Quantum bond vibrations in a C₂₀H₁₄⁻ skeleton with two six-membered rings and two seven-membered rings

In a Su–Schrieffer–Heeger model without Coulomb terms, 21 π electrons in all, each of spin ½, move on 20 carbon atoms, bonded along 1–2–3–4–5–6–7–1, 4–11–12–13–14–15–10–11, 5–8–9–10, 12–20–19–18–17–16–13. The one-electron matrix h has −t on each of the 23 bonds, and each t is the coordinate of its own untruncated oscillator, with the potential (t − 1)²/κ and the quantum ω. In units of an unstrained bond's hopping, κ = 1 and ω = 0.1. Enclose the ground energy E, counted from the free oscillators' zero-point energy.

Bounds are rounded outwards (lower ones down, upper ones up), and both terms of a bond's energy are rounded so as to lower it. The tables' gaps come from the printed numbers.

At t = 1, det(x + h) = (x³ + x² − 2x − 1)(x⁶ − x⁵ − 6x⁴ + 5x³ + 8x² − 4x − 2)(x¹¹ − 14x⁹ + 69x⁷ − 149x⁵ − 2x⁴ + 137x³ + 8x² − 40x − 6). The occupied Hückel levels are −2.498, −2.125, −1.805, −1.541, −1.500, −1.300, −1.247, −0.807, −0.791, 0.158, 0.338, the last singly, which give −26.574. A Lewis structure that doubles 1–7, 2–3, 4–11, 5–6, 8–9, 10–15, 12–20, 13–14, 16–17, at t = 2, gives E ≤ −9·3 = −27.

At any geometry the electrons' energy is at least −tr|X| + μ, with X = h − μ, and tr|X| ≤ tr(A + XA⁻¹X)/2 for every matrix A > 0. That is quadratic in the t's, so H lies above a set of softened harmonic oscillators. For μ = 0 and a diagonal A, each atom adds −A/2. A bond gains −ct², with c the mean of 1/A on its two atoms, and its ground energy is −c/(1 − κc) + (ω/2)(√(1 − κc) − 1).
A = 2.5, as in McClelland's bound, gives E ≥ −20·1.25 − 23(0.6667 + 0.0113) = −40.594. Better, take A = 2.4 on the 14 atoms with two bonds and 2.8 on the six atoms with three bonds:
ten bonds of type 2–2: c = 5/12, 1 − κc = 7/12, energy −0.7143 − 0.0119
eight bonds of type 2–3: c = 65/168, 1 − κc = 103/168, energy −0.6311 − 0.0109
five bonds of type 3–3: c = 5/14, 1 − κc = 9/14, energy −0.5556 − 0.01
So E ≥ −(14·2.4 + 6·2.8)/2 − 10·0.7262 − 8·0.642 − 5·0.5656 = −40.426.

From above, relaxing the bonds to t = 1 + κp, with p the bond order, moves the levels to −3.86, −3.33, −2.89, −2.49, −2.40, −2.03, −2.01, −1.33, −1.29, 0.18, 0.44, at an elastic cost of 7.983. From the unrounded levels, that determinant gives E ≤ −34.445, and mixing in states with one phonon and one electron–hole pair gives E ≤ −34.565 (40 ms). The tables give upper minus lower bound relative to the upper bound's gain over Hückel, here 7.991. The choice A = |X|, with μ at the Fermi level, makes the inequality exact at one geometry, but here μ lies on the half-filled level, so |X| is singular. The first two rows are worked above, and the last bound is a separate certificate with a full matrix A.
A | E ≥ | gap
a number | −40.594 | 75%
by number of bonds | −40.426 | 73%
optimized (0.2 s) | −35.405 | 11%

The optimized A leaves frequencies of 0.07 to 0.79 times ω. Against the determinant it loses 0.960, 44% of that in the potential's minimum and 56% in zero-point energy, while the phonon admixture gains 0.120. Uncertified:
bonds | relaxed t | mean t in the lower bound
1–2 | 1.60 | 1.59
1–7 | 1.56 | 1.56
2–3 | 1.71 | 1.65
3–4 | 1.43 | 1.50
4–5 | 1.53 | 1.49
4–11 | 1.60 | 1.52
5–6 | 1.42 | 1.46
5–8 | 1.58 | 1.56
6–7 | 1.74 | 1.69
8–9 | 1.70 | 1.70
9–10 | 1.54 | 1.53
10–11 | 1.46 | 1.49
10–15 | 1.60 | 1.53
11–12 | 1.47 | 1.52
12–13 | 1.50 | 1.49
12–20 | 1.61 | 1.50
13–14 | 1.67 | 1.56
13–16 | 1.33 | 1.46
14–15 | 1.62 | 1.70
16–17 | 1.86 | 1.69
17–18 | 1.39 | 1.56
18–19 | 1.78 | 1.59
19–20 | 1.53 | 1.65

one change | range of relaxed t | E ≥, optimized A | E ≤ | gap
ω = 0.03 | as above | −35.027 | −34.484 | 6.9%
ω = 0.3 | as above | −36.398 | −34.751 | 20%
ω = 0.5 | as above | −37.266 | −34.900 | 28%
ω = 1 | as above | −39.153 | −35.189 | 46%
κ = 0.1 | 1.04 to 1.07 | −27.510 | −27.374 | 17%
κ = 0.2 | 1.09 to 1.15 | −28.397 | −28.173 | 14%
κ = 0.3 | 1.13 to 1.22 | −29.275 | −28.972 | 13%
κ = 1.2 | 1.38 to 2.06 | −37.185 | −36.180 | 10%
κ = 1.5 | 1.42 to 2.36 | −39.881 | −38.638 | 10%